Rydberg blockade on a ring of 16, at detuning Δ = 1

16 atoms are numbered around a ring, and first and second neighbours are blockaded. No such pair may be doubly excited. In units of half the Rabi frequency, H = −Σ σˣᵢ − Δk on the allowed configurations, where k counts excited atoms and Δ = 1. Bound the lowest energy E₀.

Bounds, including those on Hψ/ψ, ⟨k⟩ and the cliques' levels, are rounded outwards (lower ones down, upper ones up). Widths come from the printed bounds.

Keeping the blockade only inside the cliques {1,2,3}, {4,5,6}, {7,8,9}, {10,11,12}, {13,14,15}, {16} enlarges the space, which can only lower the energy. Each clique is then a superatom whose drive grows as √size, with lowest level −(1 + √(1 + 4×3))/2 > −2.303 and −(1 + √(1 + 4×1))/2 > −1.619, so E₀ ≥ −5×2.303 − 1.619 = −13.134.

Off-diagonal elements are ≤ 0, so E₀ ≥ min Hψ/ψ for any ψ > 0 (Barta). The N(k) configurations with k excitations leave at most F(k) atoms free to be excited. Take ψ = 0.74ᵏ. Then Hψ/ψ (last column) is lowest for an excited set that leaves the most free:
k | N | such a set | its free atoms | F | −k/0.74 − k − 0.74F ≥
0 | 1 | {} | {1…16} | 16 | −11.84
1 | 16 | {1} | {4…14} | 11 | −10.5
2 | 88 | {1,4} | {7…14} | 8 | −10.63
3 | 192 | {1,4,7} | {10…14} | 5 | −10.76
4 | 140 | {1,4,7,10} | {13,14} | 2 | −10.89
5 | 16 | {1,4,7,10,13} | {} | 0 | −11.76
So this ψ gives E₀ ≥ −11.84. From above, ψ = 0.7ᵏ weights the rows by N×0.49ᵏ ≈ 1, 7.84, 21.1, 22.6, 8.07, 0.452. The unrounded weights give ⟨k⟩ ≥ 2.495, so E₀ ≤ −(1 + 2/0.7)⟨k⟩ ≤ −9.62.

Now let ψ be any function of k. Barta gives E₀ ≥ −10.82 if every ratio r(k) = ψ(k+1)/ψ(k) has F(k)r(k) ≤ 10.82 − k − k/r(k−1). Rounding each down:
  r(0) = 10.82/16 → 0.676
  r(1) = (10.82 − 1 − 1/0.676)/11 → 0.758
  r(2) = (10.82 − 2 − 2/0.758)/8 → 0.772
  r(3) = (10.82 − 3 − 3/0.772)/5 → 0.786
  r(4) = (10.82 − 4 − 4/0.786)/2 → 0.865
and finally 10.82 − 5 − 5/0.865 ≈ 0.040 ≥ 0. This is a tridiagonal eigenproblem with squared off-diagonals (k+1)F(k) = 16, 22, 24, 20, 10. Rayleigh's upper bound replaces F(k) by its mean (k+1)N(k+1)/N(k), giving 16, 2²×88/16 ≈ 22.0, 3²×192/88 ≈ 19.6, 4²×140/192 ≈ 11.7, 5²×16/140 ≈ 2.86.

Barta's and Rayleigh's bounds, each optimized separately, with parameters counted after symmetry and widths relative to the 4.7751 that driving provably gains below −5:
  ψ(k), from the two tridiagonal eigenvalues (5 parameters): [−10.8138, −9.6590], 24%
  × a factor per free atom (6 parameters): [−10.0844, −9.7510], 7.0%
  × pair factors at distance 2 in the blockade graph (7 parameters): [−9.9232, −9.7568], 3.5%
  eigenvector (all 453 configurations): [−9.7752, −9.7751]

Eigenvectors also give E₀ ≥ −9.1361 at Δ = 0.75 and −10.4738 at 1.25. By concavity in Δ, the ground state's ⟨k⟩ lies between 4(9.7751 − 9.1361) = 2.556 and 4(10.4738 − 9.7751) = 2.7948.